Choosing moments to bound the energy of a six-site cluster with eight bonds in the Hubbard model

The six sites have one orbital each, and the eight bonds are 1–2–3–4–5, 1–6, 2–4, 2–5 and 2–6. The Hamiltonian is H = −t Σ hᵢⱼ + U Σ nᵢ↑nᵢ↓, where hᵢⱼ = Σσ (c†ᵢσ cⱼσ + h.c.) hops along a bond. Here t = −1 and U = 8, so energies are in units of |t|.

E₀ is the lowest energy of this finite lattice model with seven electrons. Which of nine families of constraints raise a lower bound on it most?

Bounds are rounded outwards (lower ones down, upper ones up). Unless stated otherwise, gaps and percentages come from the printed numbers.

The one-electron levels are −1.821, −1.286, −1, 0, 1.159 and 2.947, so seven free electrons leave an open shell, with one in the orbital at 0, at a total of −8.21. With the interaction, the best determinant found gives E₀ ≤ 4.51589, and a Lanczos vector of spin 1/2 over 300 determinants gives E₀ ≤ 3.38310. Their difference, 1.13279, serves as the correlation energy.

A ground state chosen with total Sᶻ = ½ makes the matrix ⟨A†B⟩ positive semidefinite for A, B in any list of operators, and has ⟨A†(Σnᵢ − 7)⟩ = ⟨A†(Sᶻ − ½)⟩ = 0, so the least ⟨H⟩ under these conditions is a lower bound. The first list has 1, cᵢσ, nᵢ, nᵢ↑nᵢ↓, cᵢ↑cᵢ↓, the spins Sᵢ and their adjoints. Averaging over the four permutations of the sites that preserve H leaves 110 unknown moments, and the bound is −0.21338. No state has the optimal moments found. They make site 1 empty, single and double with probabilities p₀ = 0.000, p₁ = 0.823 and p₂ = 0.177, for which Cauchy–Schwarz limits √(⟨h₁₂⟩² + ⟨h₁₆⟩²) to √(8p₁)(√p₀ + √p₂) = 1.08, yet they have √(0.943² + 1.645²) = 1.90.

At site 4 the equations of motion are
  [c₄↑, H] = c₂↑ + c₃↑ + c₅↑ + 8n₄↓c₄↑,
  [n₄↓c₄↑, H] = 8n₄↓c₄↑ + (n₄↓c₂↑ − S⁻₄c₂↓ + c†₂↓c₄↑c₄↓) + (n₄↓c₃↑ − S⁻₄c₃↓ + c†₃↓c₄↑c₄↓) + (n₄↓c₅↑ − S⁻₄c₅↓ + c†₅↓c₄↑c₄↓).
They suggest some of these nine candidates, each taken together with adjoints, spin-rotated images and i ↔ j:
- Hubbard operators: nᵢ↓cᵢ↑ on the 6 sites
- bond hops: c†ᵢσ cⱼσ′ on the 8 bonds
- spin-dressed electrons: Sᶻᵢcⱼ↑ + S⁻ᵢcⱼ↓ on the 8 bonds
- pair-dressed holes: c†ⱼ↓cᵢ↑cᵢ↓ on the 8 bonds
- electron triples: cᵢ↑cᵢ↓cⱼ↑ on the 8 bonds
- spin twists: Sᵢ×Sⱼ on the 8 bonds
- distant spin dressings: Sᶻᵢcₖ↑ + S⁻ᵢcₖ↓ on the 7 pairs i, k two bonds apart
- distant hops: c†ᵢσ cₖσ′ on the 7 pairs i, k two bonds apart
- two-site density matrices: ρ ⪰ 0 on the 8 bonds

Each round tries every candidate left. The table gives the share of the remaining gap that it closes, and the best is kept. A row ends when its family is kept. We stop after six rounds. Figures for sets whose bounds aren't printed use unrounded values.

candidate | round 1 | round 2 | round 3 | round 4 | round 5 | round 6
Hubbard operators | 88%
bond hops | 80% | 36% | 25% | 27% | 23% | 8%
spin-dressed electrons | 0% | 73%
pair-dressed holes | 55% | 20% | 39%
electron triples | 0% | 0% | 3% | 36%
spin twists | 0% | 0% | 2% | 3% | 4% | 0%
distant spin dressings | 0% | 47% | 34% | 36% | 48%
distant hops | 8% | 0% | 9% | 19% | 20% | 0.4%
two-site density matrices | 71% | 31% | 17% | 24% | 7% | 1%

round | added | moments | largest block | seconds for the kept set | E₀ ≥ | gap/correlation energy
1 | Hubbard operators | 154 | 11 | 0.04 | 2.95484 | 38%
2 | spin-dressed electrons | 339 | 17 | 0.2 | 3.26955 | 10%
3 | pair-dressed holes | 565 | 26 | 0.3 | 3.31355 | 6.1%
4 | electron triples | 589 | 26 | 0.4 | 3.33886 | 3.9%
5 | distant spin dressings | 843 | 31 | 1 | 3.36021 | 2.0%
6 | bond hops | 917 | 31 | 1.1 | 3.36194 | 1.9%

The spin-dressed electrons work together with the Hubbard operators: they raise the bound by under 0.001 in round 1, but by 0.31471 in round 2. Once the Hubbard operators are in, the gain from bond hops falls from 2.874 to 0.156. Leaving one family out of the final set multiplies its gap by 9.0 (Hubbard operators), 4.1 (spin-dressed electrons), 2.0 (pair-dressed holes), 1.45 (electron triples), 1.61 (distant spin dressings) and 1.08 (bond hops).

Here are some uncertified moments of the optima found, beside the symmetry-averaged trial state's. Spin correlations are left out where the energy needn't fix them yet.

moment | round 1 | round 2 | round 6 | trial state
⟨n₁⟩ | 1.128 | 1.143 | 1.146 | 1.147
⟨n₂⟩ | 1.281 | 1.304 | 1.315 | 1.322
⟨n₃⟩ | 1.132 | 1.104 | 1.103 | 1.099
⟨n₄⟩ | 1.199 | 1.202 | 1.188 | 1.186
⟨n₁↑n₁↓⟩ | 0.154 | 0.171 | 0.174 | 0.175
⟨n₂↑n₂↓⟩ | 0.324 | 0.343 | 0.354 | 0.361
⟨n₃↑n₃↓⟩ | 0.150 | 0.127 | 0.126 | 0.123
⟨n₄↑n₄↓⟩ | 0.230 | 0.233 | 0.222 | 0.220
⟨h₁₂⟩ | −0.764 | −0.750 | −0.743 | −0.741
⟨h₁₆⟩ | −0.917 | −0.993 | −1.023 | −1.034
⟨h₂₃⟩ | −0.720 | −0.609 | −0.608 | −0.605
⟨h₂₄⟩ | −0.714 | −0.828 | −0.839 | −0.842
⟨h₃₄⟩ | −0.865 | −0.779 | −0.743 | −0.734
⟨S₁·S₂⟩ | – | −0.114 | −0.098 | −0.096
⟨S₁·S₆⟩ | – | −0.447 | −0.484 | −0.493
⟨S₂·S₃⟩ | – | −0.095 | −0.085 | −0.082
⟨S₂·S₄⟩ | – | −0.121 | −0.124 | −0.127

The mean occupations per one-electron orbital, each rounded on its own, are:

level | round 1 | round 2 | round 6 | trial state
−1.821 | 1.960 | 1.878 | 1.866 | 1.864
−1.286 | 1.762 | 1.804 | 1.776 | 1.770
−1.000 | 1.586 | 1.640 | 1.657 | 1.663
0.000 | 1.011 | 0.972 | 0.998 | 1.000
1.159 | 0.512 | 0.446 | 0.435 | 0.433
2.947 | 0.169 | 0.259 | 0.266 | 0.269

With the multipliers checked in interval arithmetic, the families kept give 3.36194 ≤ E₀ ≤ 3.38310. For other values of U, here is the bracket with the first list and Hubbard operators, and the share of it that one more family closes.

U | −8 | −2 | 1 | 2 | 4 | 16
E₀ ≤ | −28.070 | −12.403 | −6.371 | −4.684 | −1.689 | 12.202
E₀ ≥ | −29.141 | −12.630 | −6.407 | −4.803 | −1.970 | 11.721
bond hops | 28% | 63% | 43% | 43% | 39% | 36%
spin-dressed electrons | 25% | 40% | 72% | 76% | 76% | 72%
pair-dressed holes | 39% | 60% | 45% | 40% | 28% | 18%
electron triples | 0% | 0% | 0% | 0% | 0% | 0.4%
spin twists | 0% | 0% | 0% | 0% | 0% | 0%
distant spin dressings | 8% | 28% | 48% | 51% | 46% | 54%
distant hops | 1% | 2% | 0% | 0% | 0% | 0.4%
two-site density matrices | 37% | 44% | 25% | 25% | 28% | 41%